Ground state of 6 logarithmic charges on the interval (−1, 3) beside 3 fixed charges

6 classical unit charges move on the interval (−1, 3), with the pair energy −ln|x − x′|. Each also has the energy U(x) = −ln|x + 1| − 3 ln|x| − 3 ln|x − 3|, from a charge 1 fixed at −1, a charge 3 fixed at 0 and a charge 3 fixed at 3. Find the lowest energy E₀, and how many charges lie on each side of 0.

Bounds, including the cost of any other n, are rounded outwards (lower ones down, upper ones up). Gaps come from the printed bounds.

With the order fixed, and the number n of charges left of 0, every term is convex, so the energy lies above its tangent plane and a stationary point is that sector's minimum. Following Stieltjes, let y = Π(x − x_i). The force on x_i from the other mobile charges is y″/(2y′), and must equal U′ = −1/(x + 1) − 3/x − 3/(x − 3). So (x³ − 2x² − 3x)y″ + (14x² − 12x − 18)y′ vanishes at all 6 zeros of y, and is a multiple of y. The leading power fixes the factor as 114x + λ, with λ still free.

Moving 114xy to the left leaves a tridiagonal eigenvalue problem for λ:
1 ↦ −114x
x ↦ −100x² − 12x − 18
x² ↦ −84x³ − 28x² − 42x
x³ ↦ −66x⁴ − 48x³ − 72x²
x⁴ ↦ −46x⁵ − 72x⁴ − 108x³
x⁵ ↦ −24x⁶ − 100x⁵ − 150x⁴
x⁶ ↦ −132x⁶ − 198x⁵
The leading minors of λ minus this matrix, by the three-term recursion, are
λ
λ² + 12λ − 2052
λ³ + 40λ² − 5916λ − 57456
λ⁴ + 88λ³ − 10044λ² − 414000λ + 9652608
λ⁵ + 160λ⁴ − 10836λ³ − 1422288λ² + 22013856λ + 1104534144
λ⁶ + 260λ⁵ − 1736λ⁴ − 3113088λ³ − 50911344λ² + 6162519744λ + 43850419200
λ⁷ + 392λ⁶ + 27832λ⁵ − 4102560λ⁴ − 410346288λ³ + 6200934912λ² + 752693181696λ + 539509082112

The last has 7 real roots. Each gives a y with a different n, as isolating its zeros in interval arithmetic shows, so every sector is covered. Σx and E use the unrounded zeros.
λ | Σx | zeros | n | E, at least
−222.261 | −3.761 | −0.96, −0.87, −0.738, −0.575, −0.397, −0.22 | 6 | 13.7004
−158.557 | −1.107 | −0.952, −0.843, −0.685, −0.491, −0.282, 2.147 | 5 | −0.4073
−101.024 | 1.291 | −0.941, −0.807, −0.611, −0.371, 1.689, 2.331 | 4 | −10.1999
−48.91 | 3.462 | −0.925, −0.753, −0.496, 1.293, 1.911, 2.432 | 3 | −16.1071
−0.721 | 5.47 | −0.899, −0.66, 0.958, 1.526, 2.046, 2.499 | 2 | −18.391350
45.915 | 7.413 | −0.846, 0.695, 1.191, 1.682, 2.143, 2.549 | 1 | −17.1146
93.557 | 9.398 | 0.504, 0.919, 1.36, 1.804, 2.221, 2.59 | 0 | −12.0422
Each sector attains its E, so −18.391350 ≤ E₀ ≤ −18.391349, with n = 2. Any other n costs at least 1.2 more. For n = 2, y ≈ x⁶ − 5.470x⁵ + 7.501x⁴ + 4.331x³ − 12.08x² + 0.1777x + 4.434.

Cluster bounds, for comparison. Averaging over all subsets of m charges, E is 30/(m(m − 1)) times the mean energy of a subset in the weaker field tU, with t = (m − 1)/5. The same equation gives a subset's minimum. The last column is the gap per pair, relative to the unit coupling.
m | t | best positions | minimum | factor | lower bound | gap
2 | 1/5 | −0.835, 2.124 | −2.02317 | 15 | −30.348 | 80%
3 | 2/5 | −0.842, 1.261, 2.354 | −4.92058 | 5 | −24.603 | 41%
4 | 3/5 | −0.844, 0.944, 1.752, 2.454 | −8.45558 | 5/2 | −21.139 | 18%
5 | 4/5 | −0.901, −0.626, 1.152, 1.85, 2.442 | −12.77611 | 3/2 | −19.165 | 5.2%